Testing the correlations of four spins 3/2

Let Cᵢⱼ = 4⟨Sᵢ·Sⱼ⟩, with ħ = 1. Does any state have these values?
  (a) C₁₂ = −6.5, C₁₃ = −10.5, C₁₄ = −1.5, C₂₃ = −4, C₂₄ = −8.5, C₃₄ = −9
  (b) C₁₂ = −12.6, C₁₃ = −4.6, C₁₄ = 0.6, C₂₃ = −0.4, C₂₄ = −6.1, C₃₄ = −7.7
  (c) C₁₂ = −13.8, C₁₃ = 1.3, C₁₄ = −2.3, C₂₃ = −5.3, C₂₄ = 1.8, C₃₄ = −12.3
  (d) C₁₂ = −0.5, C₁₃ = −15, C₁₄ = −1, C₂₃ = 0, C₂₄ = −14.1, C₃₄ = 0

(a) Each lies in a pair's range, [−15, 9]. The total spin S of a group fixes Σ Sᵢ·Sⱼ over its pairs at [S(S+1) − Σ s(s+1)]/2, and two groups with largest spins a ≥ b have a scalar product of at least −b(a + 1). So sums of C have floors, which the tables test on each group of sites.

For three sites, the sum over all pairs is at least 4·(3/4 − 3·(15/4))/2, at S = 1/2. The sum from each site in turn to the rest, such as C₁₂ + C₁₃, is at least 4·(−3/2)·4.
sites | all pairs ≥ −21 | each site with the rest ≥ −24
1 2 3 | −21 | −17, −10.5, −14.5
1 2 4 | −16.5 | −8, −15, −10
1 3 4 | −21 | −12, −19.5, −10.5
2 3 4 | −21.5 | −12.5, −13, −17.5

So no state has them: C₂₃ + C₂₄ + C₃₄ = −4 − 8.5 − 9 = −21.5 is 2.4% beyond its floor.

(b) Each lies in a pair's range, [−15, 9].

sites | all pairs ≥ −21 | each site with the rest ≥ −24
1 2 3 | −17.6 | −17.2, −13, −5
1 2 4 | −18.1 | −12, −18.7, −5.5
1 3 4 | −11.7 | −4, −12.3, −7.1
2 3 4 | −14.2 | −6.5, −8.1, −13.8

For four sites, the sum over all pairs is at least 4·(0 − 4·(15/4))/2, at S = 0. The sum from each site in turn to the rest, such as C₁₂ + C₁₃ + C₁₄, is at least 4·(−3/2)·(11/2). The three ways of splitting them into two pairs give sums such as C₁₃ + C₁₄ + C₂₃ + C₂₄, of at least 4·(−3)·4.
sites | all pairs ≥ −30 | each site with the rest ≥ −33 | two against two ≥ −48
1 2 3 4 | −30.8 | −16.6, −19.1, −12.7, −13.2 | −10.5, −20.1, −31

So no state has them: C₁₂ + C₁₃ + C₁₄ + C₂₃ + C₂₄ + C₃₄ = −12.6 − 4.6 + 0.6 − 0.4 − 6.1 − 7.7 = −30.8 is 2.7% beyond its floor.

(c) Each lies in a pair's range, [−15, 9].

sites | all pairs ≥ −21 | each site with the rest ≥ −24
1 2 3 | −17.8 | −12.5, −19.1, −4
1 2 4 | −14.3 | −16.1, −12, −0.5
1 3 4 | −13.3 | −1, −11, −14.6
2 3 4 | −15.8 | −3.5, −17.6, −10.5

sites | all pairs ≥ −30 | each site with the rest ≥ −33 | two against two ≥ −48
1 2 3 4 | −30.6 | −14.8, −17.3, −16.3, −12.8 | −4.5, −33.7, −23

So no state has them: C₁₂ + C₁₃ + C₁₄ + C₂₃ + C₂₄ + C₃₄ = −13.8 + 1.3 − 2.3 − 5.3 + 1.8 − 12.3 = −30.6 is 2.0% beyond its floor.

(d) Each lies in a pair's range, [−15, 9].

sites | all pairs ≥ −21 | each site with the rest ≥ −24
1 2 3 | −15.5 | −15.5, −0.5, −15
1 2 4 | −15.6 | −1.5, −14.6, −15.1
1 3 4 | −16 | −16, −15, −1
2 3 4 | −14.1 | −14.1, 0, −14.1

sites | all pairs ≥ −30 | each site with the rest ≥ −33 | two against two ≥ −48
1 2 3 4 | −30.6 | −16.5, −14.6, −15, −15.1 | −30.1, −1.5, −29.6

So no state has them: C₁₂ + C₁₃ + C₁₄ + C₂₃ + C₂₄ + C₃₄ = −0.5 − 15 − 1 − 14.1 = −30.6 is 2.0% beyond its floor.